Masses 1, 1, 4 and 10 with charges 1, 1, 1 and 2 in a 2D trap, at coupling 0.2

In the 2D continuum (ħ = 1), with no exchange symmetry imposed,
H = p₁²/2 + p₂²/2 + p₃²/8 + p₄²/20 + r₁²/2 + r₂²/2 + r₃²/2 + r₄² + 0.2/r₁₂ + 0.2/r₁₃ + 0.4/r₁₄ + 0.2/r₂₃ + 0.4/r₂₄ + 0.4/r₃₄.
Bound the lowest energy E.

Final and intermediate bounds are rounded outwards (lower ones down, upper ones up), with their coefficients rounded in the safe direction. Gaps come from the printed bounds.

1. No repulsion. Dropping the positive repulsion leaves independent oscillators, so E ≥ (1 + 1 + 1/2 + √5/5) ≥ 2.947.

2. Tangents. By convexity in r², g/r ≥ 3g/(2d) − gr²/(2d³):
d = 1.6: 0.2/r₁₂ ≥ 0.1875 − 0.049r₁₂²/2
d = 1.4: 0.2/r₁₃ ≥ 0.2142 − 0.073r₁₃²/2
d = 1.3: 0.4/r₁₄ ≥ 0.4615 − 0.183r₁₄²/2
d = 1.4: 0.2/r₂₃ ≥ 0.2142 − 0.073r₂₃²/2
d = 1.3: 0.4/r₂₄ ≥ 0.4615 − 0.183r₂₄²/2
d = 1.1: 0.4/r₃₄ ≥ 0.5454 − 0.301r₃₄²/2
The potential is then at least 2.0843 + Σ Kᵢⱼrᵢ·rⱼ/2, with K = [0.695, 0.049, 0.073, 0.183; 0.049, 0.695, 0.073, 0.183; 0.073, 0.073, 0.553, 0.301; 0.183, 0.183, 0.301, 1.333].

3. A sum of squares. For symmetric B and the mass matrix M, Σ ‖(∇ⱼ + (Br)ⱼ)ψ‖²/(2mⱼ) ≥ 0 says that the kinetic energy plus r·BM⁻¹Br/2 is at least Σ Bᵢᵢ/mᵢ. B = [0.82, 0.03, 0.06, 0.15; 0.03, 0.82, 0.06, 0.15; 0.06, 0.06, 1.43, 0.4; 0.15, 0.15, 0.4, 3.51] leaves
K − BM⁻¹B = [0.01855, −0.00335, −0.00545, −0.00315; −0.00335, 0.01855, −0.00545, −0.00315; −0.00545, −0.00545, 0.018575, −0.0004; −0.00315, −0.00315, −0.0004, 0.01599],
which is diagonally dominant, hence nonnegative. Dropping it, E ≥ 2.0843 + (0.82 + 0.82 + 1.43/4 + 3.51/10) ≥ 4.432.

4. A Gaussian trial state. In exp(−r·Cr/20), ⟨pᵢ²⟩ = Cᵢᵢ/10, and each Cartesian component has the covariance 5C⁻¹. A component of rᵢⱼ has the variance σ² = 5(C⁻¹ᵢᵢ + C⁻¹ⱼⱼ − 2C⁻¹ᵢⱼ), and ⟨1/rᵢⱼ⟩ = √(π/2)/σ. Take C = [7, 0, 1, 2; 0, 7, 1, 2; 1, 1, 12, 5; 2, 2, 5, 30], whose leading minors are 7, 49, 574, 15603, with C⁻¹ = [2287, 58, −140, −133; 58, 2287, −140, −133; −140, −140, 1414, −217; −133, −133, −217, 574]/15603.
Kinetic energy: 0.05(7 + 7 + 12/4 + 30/10) = 1
Trap: 5(2287 + 2287 + 1414 + 2·574)/15603 ≤ 2.2868
Repulsion: √(1560.3π)·(0.2/√4458 + 0.2/√3981 + 0.4/√3127 + 0.2/√3981 + 0.4/√3127 + 0.4/√2422) ≤ 2.2243
So E ≤ 1 + 2.2868 + 2.2243 ≤ 5.512.

Result: 4.432 ≤ E ≤ 5.512. The gap is 42.1% of the trial energy's rise above step 1, 2.565.

Second case. With no exchange symmetry imposed,
H = p₁²/2 + p₂²/2 + p₃²/8 + p₄²/20 + r₁²/2 + r₂²/2 + r₃²/2 + r₄² + 0.5/r₁₂ + 0.5/r₁₃ + 1/r₁₄ + 0.5/r₂₃ + 1/r₂₄ + 1/r₃₄.

1. No repulsion. As in the last case.

2. Tangents. By convexity in r², g/r ≥ 3g/(2d) − gr²/(2d³):
d = 1.8: 0.5/r₁₂ ≥ 0.4166 − 0.086r₁₂²/2
d = 1.6: 0.5/r₁₃ ≥ 0.4687 − 0.123r₁₃²/2
d = 1.5: 1/r₁₄ ≥ 1 − 0.297r₁₄²/2
d = 1.6: 0.5/r₂₃ ≥ 0.4687 − 0.123r₂₃²/2
d = 1.5: 1/r₂₄ ≥ 1 − 0.297r₂₄²/2
d = 1.4: 1/r₃₄ ≥ 1.0714 − 0.365r₃₄²/2
The potential is then at least 4.4254 + Σ Kᵢⱼrᵢ·rⱼ/2, with K = [0.494, 0.086, 0.123, 0.297; 0.086, 0.494, 0.123, 0.297; 0.123, 0.123, 0.389, 0.365; 0.297, 0.297, 0.365, 1.041].

3. A sum of squares. B = [0.68, 0.06, 0.11, 0.28; 0.06, 0.68, 0.11, 0.28; 0.11, 0.11, 1.13, 0.54; 0.28, 0.28, 0.54, 2.82] leaves
K − BM⁻¹B = [0.017135, −0.006465, −0.004595, −0.00401; −0.006465, 0.017135, −0.004595, −0.00401; −0.004595, −0.004595, 0.016415, −0.00143; −0.00401, −0.00401, −0.00143, 0.01606],
which is diagonally dominant, hence nonnegative. Dropping it, E ≥ 4.4254 + (0.68 + 0.68 + 1.13/4 + 2.82/10) ≥ 6.349.

4. A Gaussian trial state. Take C = [6, 1, 1, 4; 1, 6, 1, 4; 1, 1, 9, 7; 4, 4, 7, 23], whose leading minors are 6, 35, 305, 4420, with C⁻¹ = [837, −47, 25, −145; −47, 837, 25, −145; 25, 25, 645, −205; −145, −145, −205, 305]/4420.
Kinetic energy: 0.05(6 + 6 + 9/4 + 23/10) = 0.8275
Trap: 5(837 + 837 + 645 + 2·305)/4420 ≤ 3.3134
Repulsion: √(442π)·(0.5/√1768 + 0.5/√1432 + 1/√1432 + 0.5/√1432 + 1/√1432 + 1/√1360) ≤ 4.4078
So E ≤ 0.8275 + 3.3134 + 4.4078 ≤ 8.549.

Result: 6.349 ≤ E ≤ 8.549. The gap is 39.3% of the trial energy's rise above step 1, 5.602.

Third case. With no exchange symmetry imposed,
H = p₁²/2 + p₂²/2 + p₃²/8 + p₄²/20 + r₁²/2 + r₂²/2 + r₃²/2 + r₄² + 1/r₁₂ + 1/r₁₃ + 2/r₁₄ + 1/r₂₃ + 2/r₂₄ + 2/r₃₄.

1. No repulsion. Dropping the positive repulsion leaves independent oscillators, so E ≥ (1 + 1 + 1/2 + √5/5) ≥ 2.94.

2. Tangents. By convexity in r², g/r ≥ 3g/(2d) − gr²/(2d³):
d = 2: 1/r₁₂ ≥ 0.75 − 0.125r₁₂²/2
d = 2: 1/r₁₃ ≥ 0.75 − 0.125r₁₃²/2
d = 1.8: 2/r₁₄ ≥ 1.666 − 0.343r₁₄²/2
d = 2: 1/r₂₃ ≥ 0.75 − 0.125r₂₃²/2
d = 1.8: 2/r₂₄ ≥ 1.666 − 0.343r₂₄²/2
d = 1.7: 2/r₃₄ ≥ 1.764 − 0.408r₃₄²/2
The potential is then at least 7.346 + Σ Kᵢⱼrᵢ·rⱼ/2, with K = [0.407, 0.125, 0.125, 0.343; 0.125, 0.407, 0.125, 0.343; 0.125, 0.125, 0.342, 0.408; 0.343, 0.343, 0.408, 0.906].

3. A sum of squares. B = [0.61, 0.09, 0.11, 0.35; 0.09, 0.61, 0.11, 0.35; 0.11, 0.11, 1.01, 0.69; 0.35, 0.35, 0.69, 2.29] leaves
K − BM⁻¹B = [0.011525, −0.000075, −0.003925, −0.001125; −0.000075, 0.011525, −0.003925, −0.001125; −0.003925, −0.003925, 0.015165, −0.001235; −0.001125, −0.001125, −0.001235, 0.017565],
which is diagonally dominant, hence nonnegative. Dropping it, E ≥ 7.346 + (0.61 + 0.61 + 1.01/4 + 2.29/10) ≥ 9.04.

4. A Gaussian trial state. Take C = [7, 0, 1, 4; 0, 6, 2, 4; 1, 2, 10, 7; 4, 4, 7, 20], whose leading minors are 7, 42, 386, 4718, with C⁻¹ = [778, 116, 32, −190; 116, 933, −68, −186; 32, −68, 632, −214; −190, −186, −214, 386]/4718.
Kinetic energy: 0.05(7 + 6 + 10/4 + 20/10) = 0.875
Trap: 5(778 + 933 + 632 + 2·386)/4718 ≤ 3.302
Repulsion: √(471.8π)·(1/√1479 + 1/√1346 + 2/√1544 + 1/√1701 + 2/√1691 + 2/√1446) ≤ 8.841
So E ≤ 0.875 + 3.302 + 8.841 ≤ 13.02.

Result: 9.04 ≤ E ≤ 13.02. The gap is 39.5% of the trial energy's rise above step 1, 10.08.